The equation of state of the t–J model on a chain with four-rings and four sites per cell

Spin-½ electrons move on an infinite one-dimensional lattice with sites A, B, C and D in each cell, and the operators c are projected so that no site is doubly occupied. Each cell's bonds, with the far end's cell offset in brackets, are of five types:
  α: A–B, C–D
  β: A–C
  γ: B–D
  δ: A–B(1), D–C(1)
  ζ: B–D(1)
Coordination numbers are 3 for A and C, and 4 for B and D.

  H = Σ_bonds [−t T_ij + J(S_i·S_j − (1/4) n_i n_j)],

with T_ij = Σ_σ (c†_iσ c_jσ + h.c.), n_i = n_i↑ + n_i↓ and S_i the spin at i. Here t = 1 and J = 1. Let e(n) be the ground-state energy per site at n electrons per site. What do bounds on it prove about the chemical potential, the charge gap at n = 1/4 and phase separation?

Bounds are rounded outwards (lower ones down, upper ones up), the lines' intercepts down and trial values Φ up. Percentages come from the printed numbers.

Lower bounds come from Anderson's argument. In a symmetry-averaged state equivalent terms have equal means, so one cell of H − μ Σ n_i has the same mean as any cluster operator h with the same total coefficient for each type of term. That mean is at least the lowest level of h over all particle numbers. The equivalent sites are A ~ C and B ~ D. The coefficients are optimized on the sites A0 B0 C0 B1 D1, and then on A0 B0 D0 A1 B1 C1 D1 B2 C2 D2, there with T_ij and S_i·S_j allowed on further pairs, in 4 s a point. Sites are named by position, so B1 is site B of cell 1. Upper bounds are from matrix-product states of bond dimension up to 56. The gap between the two is given relative to the energy that the upper bound gains over uncorrelated sites, filled at random.

At n = 1/4, with sites numbered from 1 as listed, the coefficients on five sites, at μ = −2.72, round to
  h = −2 T_12 − T_13 − T_45 − 2 T_14 − T_25 + 2 S_1·S_2 + S_1·S_3 + S_4·S_5 + 2 S_1·S_4 + S_2·S_5 − 0.5 n_1 n_2 − 0.25 n_1 n_3 − 0.25 n_4 n_5 − 0.5 n_1 n_4 − 0.25 n_2 n_5 + 4.8 n_1 + 0.64 n_3 + 2.02 n_2 + 2.02 n_4 + 1.4 n_5.
With 0, 1, 2, … electrons the lowest levels are about 0.00, −0.658, −0.660, 0.21, 2.53, 6.03. The proved minimum gives e ≥ [−0.6601 − 2.72]/4 ≥ −0.846. A separate certificate, not shown, has less rounded coefficients, and its own minimum over all particle numbers gives −0.845.

The table's other lower bounds, including all those on 10 sites, come from separate certificates that are not shown. Unless stated otherwise, what follows uses the better lower bound in each row. Each certificate holds at every density, as a line of slope μ below e(n).
n | lower bound, 5 sites | lower bound, 10 sites | upper bound | uncorrelated sites | gap | the better bound's line
1/8 | −0.446 | −0.435 | −0.416 | −0.007 | 4.6% | −0.035 − 3.203n
1/4 | −0.845 | −0.764 | −0.718 | −0.027 | 6.7% | −0.319 − 1.783n
3/8 | −1.180 | −0.943 | −0.881 | −0.062 | 7.6% | −0.522 − 1.123n
1/2 | −1.342 | −1.070 | −0.989 | −0.109 | 9.2% | −0.62 − 0.9n
7/12 | −1.367 | −1.129 | −1.036 | −0.149 | 10% | −0.809 − 0.549n
5/8 | −1.364 | −1.150 | −1.051 | −0.171 | 11% | −0.859 − 0.467n
3/4 | −1.320 | −1.172 | −1.072 | −0.246 | 12% | −1.384 + 0.282n
5/6 | −1.285 | −1.148 | −1.075 | −0.304 | 9.5% | −1.388 + 0.287n
7/8 | −1.267 | −1.136 | −1.073 | −0.335 | 8.5% | −1.391 + 0.291n
Exactly, e(0) = 0.

Since e is convex, its slopes on either side of n lie between those of any chords to a lower and a higher density. The best chords give:
  n = 1/8: μ ≥ (−0.435 − 0)/0.125 ≥ −3.48 and μ ≤ (−0.718 + 0.435)/0.125 ≤ −2.26
  n = 1/4: μ ≥ (−0.764 + 0.416)/0.125 ≥ −2.79 and μ ≤ (−0.881 + 0.764)/0.125 ≤ −0.93
  n = 3/8: μ ≥ (−0.943 + 0.718)/0.125 ≥ −1.80 and μ ≤ (−1.036 + 0.943)/(5/24) ≤ −0.44
  n = 1/2: μ ≥ (−1.070 + 0.718)/0.25 ≥ −1.41 and μ ≤ (−1.075 + 1.070)/(1/3) ≤ −0.01
  n = 7/12: μ ≥ (−1.129 + 0.881)/(5/24) ≥ −1.20 and μ ≤ (−1.073 + 1.129)/(7/24) ≤ 0.20
  n = 5/8: μ ≥ (−1.150 + 0.881)/0.25 ≥ −1.08 and μ ≤ (−1.073 + 1.150)/0.25 ≤ 0.31
  n = 3/4: μ ≥ (−1.172 + 0.989)/0.25 ≥ −0.74 and μ ≤ (−1.073 + 1.172)/0.125 ≤ 0.80
  n = 5/6: μ ≥ (−1.148 + 1.036)/0.25 ≥ −0.45 and μ ≤ (−1.073 + 1.148)/(1/24) ≤ 1.80
  n = 7/8: μ ≥ (−1.136 + 1.051)/0.25 ≥ −0.34
The charge gap at n = 1/4, the jump of the slope, is at most −0.93 + 2.79 = 1.86. Chords cannot show that it is positive.

If two densities coexist, e is linear between them. That rules out these pairs, and any that enclose them:
  0 and 1/4: mixed with weights 1/2 and 1/2, they have energy at least −0.382, but e(1/8) ≤ −0.416;
  1/8 and 3/8: mixed with weights 1/2 and 1/2, they have energy at least −0.689, but e(1/4) ≤ −0.718;
  1/4 and 3/4: mixed with weights 1/2 and 1/2, they have energy at least −0.968, but e(1/2) ≤ −0.989;
  3/8 and 7/8: mixed with weights 7/12 and 5/12, they have energy at least −1.024, but e(7/12) ≤ −1.036.

At a given μ the density minimizes e − μn. A line a + sn and a trial value Φ of e − μn then require a + (s − μ)n ≤ Φ.
  At μ = −2.5 the state with n = 1/8 reaches −0.103, so n ≥ (−0.103 + 0.035)/(−3.203 + 2.5) ≥ 0.09 and n ≤ (−0.103 + 0.319)/(−1.783 + 2.5) ≤ 0.31.
  At μ = −1.8 the state with n = 1/4 reaches −0.268, so n ≥ (−0.268 + 0.035)/(−3.203 + 1.8) ≥ 0.16 and n ≤ (−0.268 + 0.522)/(−1.123 + 1.8) ≤ 0.38.
  At μ = −1.1 the state with n = 3/8 reaches −0.468, so n ≥ (−0.468 + 0.319)/(−1.783 + 1.1) ≥ 0.21 and n ≤ (−0.468 + 0.859)/(−0.467 + 1.1) ≤ 0.62.
  At μ = −0.4 the state with n = 7/12 reaches −0.802, so n ≥ (−0.802 + 0.522)/(−1.123 + 0.4) ≥ 0.38 and n ≤ (−0.802 + 1.391)/(0.291 + 0.4) ≤ 0.86.